Testing the correlations of five spins 1/2

Let Cᵢⱼ = 4⟨Sᵢ·Sⱼ⟩, with ħ = 1. Does any state have these values?
  (a) C₁₂ = −0.7, C₁₃ = −0.8, C₁₄ = −0.4, C₁₅ = −1.8, C₂₃ = −0.3, C₂₄ = −1, C₂₅ = −0.5, C₃₄ = −1.5, C₃₅ = −0.3, C₄₅ = −0.7
  (b) C₁₂ = −1.3, C₁₃ = 0.3, C₁₄ = −0.3, C₁₅ = −1.4, C₂₃ = −0.3, C₂₄ = 0.2, C₂₅ = −0.3, C₃₄ = −1.7, C₃₅ = 0, C₄₅ = −1.3
  (c) C₁₂ = −0.3, C₁₃ = 0.1, C₁₄ = −1.6, C₁₅ = −1, C₂₃ = 0, C₂₄ = 0.2, C₂₅ = −1.4, C₃₄ = −1.6, C₃₅ = 0.1, C₄₅ = −0.2

(a) Each lies in a pair's range, [−3, 1]. The total spin S of a group fixes Σ Sᵢ·Sⱼ over its pairs at [S(S+1) − Σ s(s+1)]/2, and two groups with largest spins a ≥ b have a scalar product of at least −b(a + 1). So sums of C have floors, which the tables test on each group of sites.

For three sites, the sum over all pairs is at least 4·(3/4 − 3·(3/4))/2, at S = 1/2. The sum from each site in turn to the rest, such as C₁₂ + C₁₃, is at least 4·(−1/2)·2.
sites | all pairs ≥ −3 | each site with the rest ≥ −4
1 2 3 | −1.8 | −1.5, −1, −1.1
1 2 4 | −2.1 | −1.1, −1.7, −1.4
1 2 5 | −3 | −2.5, −1.2, −2.3
1 3 4 | −2.7 | −1.2, −2.3, −1.9
1 3 5 | −2.9 | −2.6, −1.1, −2.1
1 4 5 | −2.9 | −2.2, −1.1, −2.5
2 3 4 | −2.8 | −1.3, −1.8, −2.5
2 3 5 | −1.1 | −0.8, −0.6, −0.8
2 4 5 | −2.2 | −1.5, −1.7, −1.2
3 4 5 | −2.5 | −1.8, −2.2, −1

For four sites, the sum over all pairs is at least 4·(0 − 4·(3/4))/2, at S = 0. The sum from each site in turn to the rest, such as C₁₂ + C₁₃ + C₁₄, is at least 4·(−1/2)·(5/2). The three ways of splitting them into two pairs give sums such as C₁₃ + C₁₄ + C₂₃ + C₂₄, of at least 4·(−1)·2.
sites | all pairs ≥ −6 | each site with the rest ≥ −5 | two against two ≥ −8
1 2 3 4 | −4.7 | −1.9, −2, −2.6, −2.9 | −2.5, −2.9, −4
1 2 3 5 | −4.4 | −3.3, −1.5, −1.4, −2.6 | −3.4, −3.1, −2.3
1 2 4 5 | −5.1 | −2.9, −2.2, −2.1, −3 | −3.7, −4.2, −2.3
1 3 4 5 | −5.5 | −3, −2.6, −2.6, −2.8 | −4, −4.8, −2.2
2 3 4 5 | −4.3 | −1.8, −2.1, −3.2, −1.5 | −3.3, −3, −2.3

For five sites, the sum over all pairs is at least 4·(3/4 − 5·(3/4))/2, at S = 1/2. The sum from each site in turn to the rest, such as C₁₂ + C₁₃ + C₁₄ + C₁₅, is at least 4·(−1/2)·3.
sites | all pairs ≥ −6 | each site with the rest ≥ −6
1 2 3 4 5 | −8 | −3.7, −2.5, −2.9, −3.6, −3.3

So no state has them: C₁₂ + C₁₃ + C₁₄ + C₁₅ + C₂₃ + C₂₄ + C₂₅ + C₃₄ + C₃₅ + C₄₅ = −0.7 − 0.8 − 0.4 − 1.8 − 0.3 − 1 − 0.5 − 1.5 − 0.3 − 0.7 = −8 is 33% beyond its floor.

(b) Each lies in a pair's range, [−3, 1].

sites | all pairs ≥ −3 | each site with the rest ≥ −4
1 2 3 | −1.3 | −1, −1.6, 0
1 2 4 | −1.4 | −1.6, −1.1, −0.1
1 2 5 | −3 | −2.7, −1.6, −1.7
1 3 4 | −1.7 | 0, −1.4, −2
1 3 5 | −1.1 | −1.1, 0.3, −1.4
1 4 5 | −3 | −1.7, −1.6, −2.7
2 3 4 | −1.8 | −0.1, −2, −1.5
2 3 5 | −0.6 | −0.6, −0.3, −0.3
2 4 5 | −1.4 | −0.1, −1.1, −1.6
3 4 5 | −3 | −1.7, −3, −1.3

sites | all pairs ≥ −6 | each site with the rest ≥ −5 | two against two ≥ −8
1 2 3 4 | −3.1 | −1.3, −1.4, −1.7, −1.8 | −0.1, −3.6, −2.5
1 2 3 5 | −3 | −2.4, −1.9, 0, −1.7 | −1.7, −3, −1.3
1 2 4 5 | −4.4 | −3, −1.4, −1.4, −3 | −1.8, −3.8, −3.2
1 3 4 5 | −4.4 | −1.4, −1.4, −3.3, −2.7 | −3.4, −4.1, −1.3
2 3 4 5 | −3.4 | −0.4, −2, −2.8, −1.6 | −1.8, −3.6, −1.4

sites | all pairs ≥ −6 | each site with the rest ≥ −6
1 2 3 4 5 | −6.1 | −2.7, −1.7, −1.7, −3.1, −3

So no state has them: C₁₂ + C₁₃ + C₁₄ + C₁₅ + C₂₃ + C₂₄ + C₂₅ + C₃₄ + C₃₅ + C₄₅ = −1.3 + 0.3 − 0.3 − 1.4 − 0.3 + 0.2 − 0.3 − 1.7 − 1.3 = −6.1 is 1.7% beyond its floor.

(c) Each lies in a pair's range, [−3, 1].

sites | all pairs ≥ −3 | each site with the rest ≥ −4
1 2 3 | −0.2 | −0.2, −0.3, 0.1
1 2 4 | −1.7 | −1.9, −0.1, −1.4
1 2 5 | −2.7 | −1.3, −1.7, −2.4
1 3 4 | −3.1 | −1.5, −1.5, −3.2
1 3 5 | −0.8 | −0.9, 0.2, −0.9
1 4 5 | −2.8 | −2.6, −1.8, −1.2
2 3 4 | −1.4 | 0.2, −1.6, −1.4
2 3 5 | −1.3 | −1.4, 0.1, −1.3
2 4 5 | −1.4 | −1.2, 0, −1.6
3 4 5 | −1.7 | −1.5, −1.8, −0.1

So no state has them: C₁₃ + C₁₄ + C₃₄ = 0.1 − 1.6 − 1.6 = −3.1 is 3.3% beyond its floor.